Lower bounds from smaller clusters, for charges (+6, −2, −1, −3) of masses (2, 1.5, 1, 1)

Four point charges move in continuous three-dimensional space, with H = Σ pᵢ²/2mᵢ + Σᵢ<ⱼ qᵢqⱼ/rᵢⱼ and ħ = 1. Particles 1 to 4 have charges +6, −2, −1, −3 and masses 2, 1.5, 1, 1. E is the bottom of the spectrum, at zero total momentum. Labels such as 12 name groups of particles. Bound E by splitting H.

Bounds are rounded outwards (lower ones down, upper ones up). Gaps, and percentages of them, come from the printed numbers.

If H is split into pieces, E is at least the sum of their ground energies. An attraction −g/r with kinetic energy νk²/2, where the momentum k is conjugate to the separation, has the ground energy −g²/(2ν). An isolated pair has ν = 1/mᵢ + 1/mⱼ:
attracting pairs | g | ν | energy alone
12 | 12 | 7/6 | −432/7
13 | 6 | 1.5 | −12
14 | 18 | 1.5 | −108

Drop the repulsions (23, 24, 34) and divide each particle's kinetic energy equally among its attractions. Rounded down, the pairs get ν₁₂ = 5/6; ν₁₃ = ν₁₄ = 7/6, so E ≥ −½[144/(5/6) + 36/(7/6) + 324/(7/6)] ≥ −240.69. Better, particle 1 gives 0.4 to 12 and 0.6 to 14. Then ν₁₂ = 13/15; ν₁₃ = 1; ν₁₄ = 1.3, and E ≥ −½[144/(13/15) + 36/1 + 324/1.3] ≥ −225.70.

At zero total momentum p₁ can be eliminated, and any combination Σcₙpₙ with cⱼ − cᵢ = 1 (and c₁ = 0) is conjugate to the separation of i and j. A semidefinite program picks
k₁₂ = p₂ + 0.31p₃ + 0.17p₄, ν₁₂ = 1.091
k₁₃ = 0.06p₂ + p₃ + 0.04p₄, ν₁₃ = 1.281
k₁₄ = 0.21p₂ + 0.27p₃ + p₄, ν₁₄ = 1.459
To three decimals, Σνk² is 1.16p₂² + 1.492p₃² + 1.493p₄² + 0.996p₂·p₃ + 0.99p₂·p₄ + 1.005p₃·p₄, and twice the kinetic energy is 1.167p₂² + 1.5p₃² + 1.5p₄² + p₂·p₃ + p₂·p₄ + p₃·p₄. Unrounded, the latter minus the former is positive semidefinite. So E ≥ −½[144/1.091 + 36/1.281 + 324/1.459] ≥ −191.09.

A triple can also keep part of a repulsion. Each takes a positive part of the kinetic form, which fixes its three ν (rounded here, with their shares of the isolated values; the rest of each is spent in triples that lack that pair). Its energy is at least inf (hφ)/φ for its Hamiltonian h and any φ > 0 (Barta). Here log φ is a polynomial of 255 terms in compactified distances, and Bernstein expansions verify the infimum. With optimized shares:
123: potential −1.08/r₁₂ − 2.4/r₁₃ + 2/r₂₃, with ν₁₂ = 0.1252 (11%), ν₁₃ = 0.5914 (39%), ν₂₃ = 0.4616 (28%). Its pair 13 alone would have −4.870, and the triple is above −4.902.
124: potential −10.92/r₁₂ − 16.38/r₁₄ + 6/r₂₄, with ν₁₂ = 1.040 (89%), ν₁₄ = 1.359 (91%), ν₂₄ = 1.445 (87%). Its pair 14 alone would have −98.71, and the triple is above −119.998.
134: potential −3.6/r₁₃ − 1.62/r₁₄ + 3/r₃₄, with ν₁₃ = 0.7413 (49%), ν₁₄ = 0.1409 (9.4%), ν₃₄ = 0.6802 (34%). Its pair 14 alone would have −9.313, and the triple is above −9.692.
So E ≥ −4.902 − 119.998 − 9.692 ≥ −134.60.

From above, 200 correlated Gaussians give E ≤ −133.99, in ball arithmetic. Relative to that energy:
pieces | E ≥ | gap | seconds
pairs, equal shares | −240.69 | 80% | –
pairs, tuned shares | −225.70 | 68% | –
pairs, mixed momenta | −191.09 | 43% | 0.02
triples | −134.60 | 0.46% | 42
Thus −134.60 ≤ E ≤ −133.99, from the row for triples. Triples close 99% of the gap that pairs leave.

The rest is uncertified. The triples' own trial energies add up to −134.21, so up to about 64% of their gap comes from bounding them, and the rest from the splitting. With the repulsions dropped, the best triples would give about −189. In the Gaussian state the repulsion is 1.88 (23), 34.7 (24) and 2.85 (34), or 69% of the pairs' gap of 57.10. Each triple's mean in that state exceeds its bound. The last column is the loss, relative to |E|, of the best splitting without that triple and its copies.
triple | mean | excess, over all copies | loss without it
123 | −4.761 | 0.141 | 2.7%
124 | −119.705 | 0.293 | 31%
134 | −9.528 | 0.164 | 5.0%

The relaxations' optimal ⟨1/r⟩, beside the Gaussian state's:
pairs | coupling | pairs' optimum | triples' optimum | Gaussians
12 | −12 | 11.0 | 8.3 | 8.28
13 | −6 | 4.68 | 1.2 | 0.969
14 | −18 | 12.3 | 11 | 11.2
23 | +2 | dropped | 1.0 | 0.940
24 | +6 | dropped | 5.7 | 5.79
34 | +3 | dropped | 1.1 | 0.951